Ground-state bootstrap of a pair of quartic oscillators

On the whole of ℝ², with ħ = 1, H = ½(p_x² + p_y²) + V and
  V = 0.5(x² + y²) + 0.25(x⁴ + y⁴) + 0.5(x − y)⁴ + 0.25(x + y).
Bound the ground energy E₀ on both sides.

Bounds, including derived ones, are rounded outwards (lower ones down, upper ones up). Widths, growth factors and percentages come from the printed numbers, and keep two significant digits.

Expanded, V = 0.75x⁴ − 2x³y + 3x²y² − 2xy³ + 0.75y⁴ + 0.5x² + 0.5y² + 0.25x + 0.25y. The ground state is invariant under (x, y) → (y, x). The partial derivatives of V are
  V_x = 3x³ − 6x²y + 6xy² − 2y³ + x + 0.25
  V_y = −2x³ + 6x²y − 6xy² + 3y³ + y + 0.25
Stationarity, ⟨[H, O]⟩ = 0, gives
  O = xp_x: ⟨p_x²⟩ = 3⟨x⁴⟩ − 6⟨x³y⟩ + 6⟨x²y²⟩ − 2⟨xy³⟩ + ⟨x²⟩ + 0.25⟨x⟩
  O = p_x: 3⟨x³⟩ − 6⟨x²y⟩ + 6⟨xy²⟩ − 2⟨y³⟩ + ⟨x⟩ + 0.25 = 0
So E₀ = ⟨ε⟩, with ε = 2.25x⁴ − 6x³y + 9x²y² − 6xy³ + 2.25y⁴ + x² + y² + 0.375x + 0.375y.

Every state has ⟨O†O⟩ ≥ 0, and the ground state also has ⟨O†[H, O]⟩ ≥ 0, as O cannot lower its energy. For O = ∂_x + W, with a polynomial W, these are ⟨P⟩ ≥ 0 and ⟨N⟩ ≥ 0, where
  P = xV_x + W² − W_x, N = ½V_xx − 2WV_x + 0.5|∇W|², and likewise in the other variables.

From below:
  O = ∂_x + 0.2 + 1.6x − 0.4y − 0.1x² + 0.1xy − 0.1y²: P₁ = 3.01x⁴ − 6.02x³y + 6.03x²y² − 2.02xy³ + 0.01y⁴ − 0.32x³ + 0.4x²y − 0.4xy² + 0.08y³ + 3.52x² − 1.24xy + 0.12y² + 1.09x − 0.26y − 1.56
  O = ∂_y + 0.2 − 0.4x + 1.6y − 0.1x² + 0.1xy − 0.1y²: P₂ = 0.01x⁴ − 2.02x³y + 6.03x²y² − 6.02xy³ + 3.01y⁴ + 0.08x³ − 0.4x²y + 0.4xy² − 0.32y³ + 0.12x² − 1.24xy + 3.52y² − 0.26x + 1.09y − 1.56
  ε − 0.5P₁ − 0.5P₂ = 0.74x⁴ − 1.98x³y + 2.97x²y² − 1.98xy³ + 0.74y⁴ + 0.12x³ + 0.12y³ − 0.82x² + 1.24xy − 0.82y² − 0.04x − 0.04y + 1.56
This equals 1.3 + vᵀGv, where the positive pivots of G's Gaussian elimination show that it is a sum of squares:
  v = (y², xy, x², y, x, 1), G = [0.74, −0.99, 0.7, 0.06, 0.041, −0.42; −0.99, 1.57, −0.99, −0.041, −0.041, 0.61; 0.7, −0.99, 0.74, 0.041, 0.06, −0.42; 0.06, −0.041, 0.041, 0.02, 0.01, −0.02; 0.041, −0.041, 0.06, 0.01, 0.02, −0.02; −0.42, 0.61, −0.42, −0.02, −0.02, 0.26], pivots ≈ 0.74, 0.25, 0.066, 0.0081, 0.0018, 0.0066
Hence E₀ ≥ 1.3.

From above:
  O = ∂_x + 2.4x − 0.3y: N₃ = −14.4x⁴ + 30.6x³y − 32.4x²y² + 13.2xy³ − 1.2y⁴ − 0.3x² − 5.4xy + 3y² − 1.2x + 0.15y + 3.425
  O = ∂_y − 0.3x + 2.4y: N₄ = −1.2x⁴ + 13.2x³y − 32.4x²y² + 30.6xy³ − 14.4y⁴ + 3x² − 5.4xy − 0.3y² + 0.15x − 1.2y + 3.425
  −ε − 0.23N₃ − 0.23N₄ + 0.08V_x + 0.08V_y = 1.338x⁴ − 4.074x³y + 5.904x²y² − 4.074xy³ + 1.338y⁴ + 0.08x³ + 0.08y³ − 1.621x² + 2.484xy − 1.621y² − 0.0535x − 0.0535y − 1.5355
This equals −2.05 + vᵀGv:
  v = (y², xy, x², y, x, 1), G = [1.338, −2.037, 1.33, 0.04, 0.0419, −0.816; −2.037, 3.244, −2.037, −0.0419, −0.0419, 1.24; 1.33, −2.037, 1.338, 0.0419, 0.04, −0.816; 0.04, −0.0419, 0.0419, 0.011, 0.002, −0.02675; 0.0419, −0.0419, 0.04, 0.002, 0.011, −0.02675; −0.816, 1.24, −0.816, −0.02675, −0.02675, 0.5145], pivots ≈ 1.3, 0.14, 0.015, 0.0063, 0.0056, 0.015
Hence E₀ ≤ 2.05.

Give weight 1 to x and y and weight 2 to each momentum. Both conditions, for all O up to a total weight, and stationarity, for products of two such O, form a semidefinite program in the moments. Its least and greatest ⟨H⟩ bound E₀, and its duals are checked exactly. The width between the bounds is relative to the zero-point energy, E₀ − min V ≈ 1.62.

constraints | free moments | lower | upper | width | seconds
⟨V⟩ with position moments only | 8 | −0.0608 | none | — | 0.02
weight 2, without ⟨O†[H, O]⟩ ≥ 0 | 7 | 1.33 | none | — | 0.02
weight 2 (8 operators) | 10 | 1.33 | 1.94 | 0.38 | 0.03
weight 3 (16 operators) | 20 | 1.5596 | 1.583 | 0.014 | 0.07
weight 4 (30 operators) | 30 | 1.5612041 | 1.56136 | 9.6×10⁻⁵ | 0.2
weight 5 (50 operators) | 48 | 1.56121002 | 1.56121026 | 1.5×10⁻⁷ | 0.7

Trial states give E₀ ≤ 1.67 (Hartree product) and E₀ ≤ 1.56121003 (44 oscillator states a variable). The bootstrap's upper bound passes the first at weight 3.

With constraints left out at weight 4, each bound's distance from the opposite end of the best interval, [1.56121002, 1.56121003], grows by the factor in brackets:

restriction | lower | upper
momenta appear in no product | 1.5559 (×900) | 1.93 (×2500)
no product of two momenta | 1.561158 (×8.8) | 1.56146 (×1.7)
no O above weight 2 mixes variables | 1.549 (×2100) | 1.593 (×210)
⟨O†O⟩ only without momenta | 1.37 (×32000) | 1.592 (×210)
⟨O†O⟩ only to weight 3 | 1.5601 (×190) | 1.5661 (×33)

The same constraints bound other means. The further columns are uncertified.

mean of | certified at weight 4 | a loose optimum at weight 2, without ⟨O†[H, O]⟩ ≥ 0 | Hartree product state
x | [−0.13666, −0.13662] | −0.13 | −0.15
x² | [0.30247, 0.30255] | 0.34 | 0.26
xy | [0.10154, 0.10164] | 0.084 | 0.021
x⁴ | [0.26058, 0.26069] | 0.24 | 0.19
p_x² | [0.97411, 0.97424] | 0.81 | 1.06

O = x − y + 0.02x² − 0.02y² − 0.07x³ + 0.12x²y − 0.12xy² + 0.07y³ has zero mean, ⟨O[H, O]⟩ ≤ 0.8527 and ⟨O²⟩ ≥ 0.3445, so E₁ − E₀ ≤ 2.476 (diagonalization gives 1.360). The variance of x is at least 0.283, so the dipole sum rule makes its polarizability at least 4 × 0.283² ≥ 0.320. A Gaussian with variances 0.23 and 0.23, centred at (−0.15, −0.15), gives E₀ ≤ 1.677, above the best upper bound by 7.1% of the zero-point energy.